Li²⁺ in a spherical cavity with a harmonic potential: hypervirial bounds

In atomic units, H = −½∇² − 3/r + 0.03125r² acts in the 3D continuum region r < 4, with ψ = 0 at r = 4. Use moments of the density to locate E, the second level with ℓ = 3, and its force on the wall at r = R = 4, meaning −∂E/∂R at fixed potential. Levels are counted within that sector.

Bounds, including intermediate ones, are rounded outwards (lower ones down, upper ones up). Gaps come from the printed numbers.

With r = 4x and e = 32E, u = r × (radial function) obeys −u″ + Qu = eu, where Q = 12/x² − 24/x + 16x². Let ∫u² dx = 1 and w = u′(1)². For g(0) = 0, the commutator with g∂ + ∂g gives ⟨Dg⟩ = g(1)w, where Dg = ½g‴ + 2(e − Q)g′ − Q′g. So
  g = x: w = 2e + 24⟨1/x⟩ − 64⟨x²⟩
  g = x²: w = 4e⟨x⟩ − 24⟨1/x⟩ + 72 − 96⟨x³⟩
  g = x³: w = 6e⟨x²⟩ − 45 + 120⟨x⟩ − 128⟨x⁴⟩
  g = x⁴: w = 8e⟨x³⟩ − 60⟨x⟩ + 168⟨x²⟩ − 160⟨x⁵⟩
  g = x⁵: w = 10e⟨x⁴⟩ − 66⟨x²⟩ + 216⟨x³⟩ − 192⟨x⁶⟩
  g = x⁶: w = 12e⟨x⁵⟩ − 60⟨x³⟩ + 264⟨x⁴⟩ − 224⟨x⁷⟩
  g = x⁷: w = 14e⟨x⁶⟩ − 39⟨x⁴⟩ + 312⟨x⁵⟩ − 256⟨x⁸⟩
  g = x⁸: w = 16e⟨x⁷⟩ + 360⟨x⁶⟩ − 288⟨x⁹⟩
If Dg > 0 inside and g(1) ≤ 0, the two sides have opposite signs, so no level has that e. Dg is linear in e, so checking two energies excludes all between. The windows below are placed knowing the levels, from local-energy bounds.

g = x − 16x² + 114x³ − 427x⁴ + 870x⁵ − 966x⁶ + 549x⁷ − 125x⁸ has g(1) = 0 and
  x·Dg = e(2x − 64x² + 684x³ − 3416x⁴ + 8700x⁵ − 11592x⁶ + 7686x⁷ − 2000x⁸) + 408 − 6282x + 39300x² − 129220x³ + 247416x⁴ − 291027x⁵ + 239608x⁶ − 212040x⁷ + 216384x⁸ − 140544x⁹ + 36000x¹⁰.
At e = 33 that is 408 − 6216x + 37188x² − 106648x³ + 134688x⁴ − 3927x⁵ − 142928x⁶ + 41598x⁷ + 150384x⁸ − 140544x⁹ + 36000x¹⁰, which stays above 0.65 on 0 < x < 1, coming closest near x = 0.77.
At e = 37 that is 408 − 6208x + 36932x² − 103912x³ + 121024x⁴ + 30873x⁵ − 189296x⁶ + 72342x⁷ + 142384x⁸ − 140544x⁹ + 36000x¹⁰, which stays above 0.35 on 0 < x < 1, coming closest near x = 0.46.
This excludes 33 ≤ e ≤ 37.

g = 6x − 93x² + 600x³ − 1918x⁴ + 2764x⁵ − 5575x⁷ + 7643x⁸ − 4384x⁹ + 957x¹⁰ has g(1) = 0 and
  x·Dg = e(12x − 372x² + 3600x³ − 15344x⁴ + 27640x⁵ − 78050x⁷ + 122288x⁸ − 78912x⁹ + 19140x¹⁰) + 2376 − 33696x + 187080x² − 505032x³ + 605952x⁴ + 140625x⁵ − 1432520x⁶ + 1957752x⁷ − 1650864x⁸ + 1863592x⁹ − 2201184x¹⁰ + 1402880x¹¹ − 336864x¹².
At e = 46 that is 2376 − 33144x + 169968x² − 339432x³ − 99872x⁴ + 1412065x⁵ − 1432520x⁶ − 1632548x⁷ + 3974384x⁸ − 1766360x⁹ − 1320744x¹⁰ + 1402880x¹¹ − 336864x¹², which stays above 1.7 on 0 < x < 1, coming closest near x = 0.25.
At e = 54 that is 2376 − 33048x + 166992x² − 310632x³ − 222624x⁴ + 1633185x⁵ − 1432520x⁶ − 2256948x⁷ + 4952688x⁸ − 2397656x⁹ − 1167624x¹⁰ + 1402880x¹¹ − 336864x¹², which stays above 0.74 on 0 < x < 1, coming closest near x = 0.78.
This excludes 46 ≤ e ≤ 54.

Local-energy bounds show that the second level is the only one between e = 54 and 105, with the next Δ ≈ 73.0 higher. For each degree of g, linear programs extend chains of excluded windows inwards from those two values until the steps become small, each aimed part of the way to the known level and checked exactly. On what is left, any g with g(1) = 1 puts w between the extremes of Dg.
degree | new windows | e ≥ | e ≤ | gap/Δ | w ≥ | w ≤ | seconds
4 | 0 | 54 | 105 | 0.70 | – | – | 0.04
6 | 0 | 54 | 105 | 0.70 | – | – | 0.06
8 | 0 | 54 | 105 | 0.70 | – | – | 0.09
10 | 3 | 60 | 105 | 0.62 | – | – | 0.2
12 | 15 | 66.7 | 74.7 | 0.11 | 155 | 172 | 0.7
14 | 10 | 68.4 | 69.6 | 0.016 | 158.9 | 161.2 | 0.6
16 | 12 | 68.91 | 69.04 | 0.0018 | 159.88 | 160.14 | 1
The best of these give 2.1534 ≤ E ≤ 2.1575, and the force w/(2R³) = w/128 lies between 1.2490 and 1.2511.

The eigenfunction has e ≈ 69.0, ⟨1/x⟩ ≈ 1.966, ⟨x⟩ ≈ 0.5894 and ⟨x²⟩ ≈ 0.3926 (uncertified), so the first relation reads w ≈ 138.0 + 47.2 − 25.1 ≈ 160.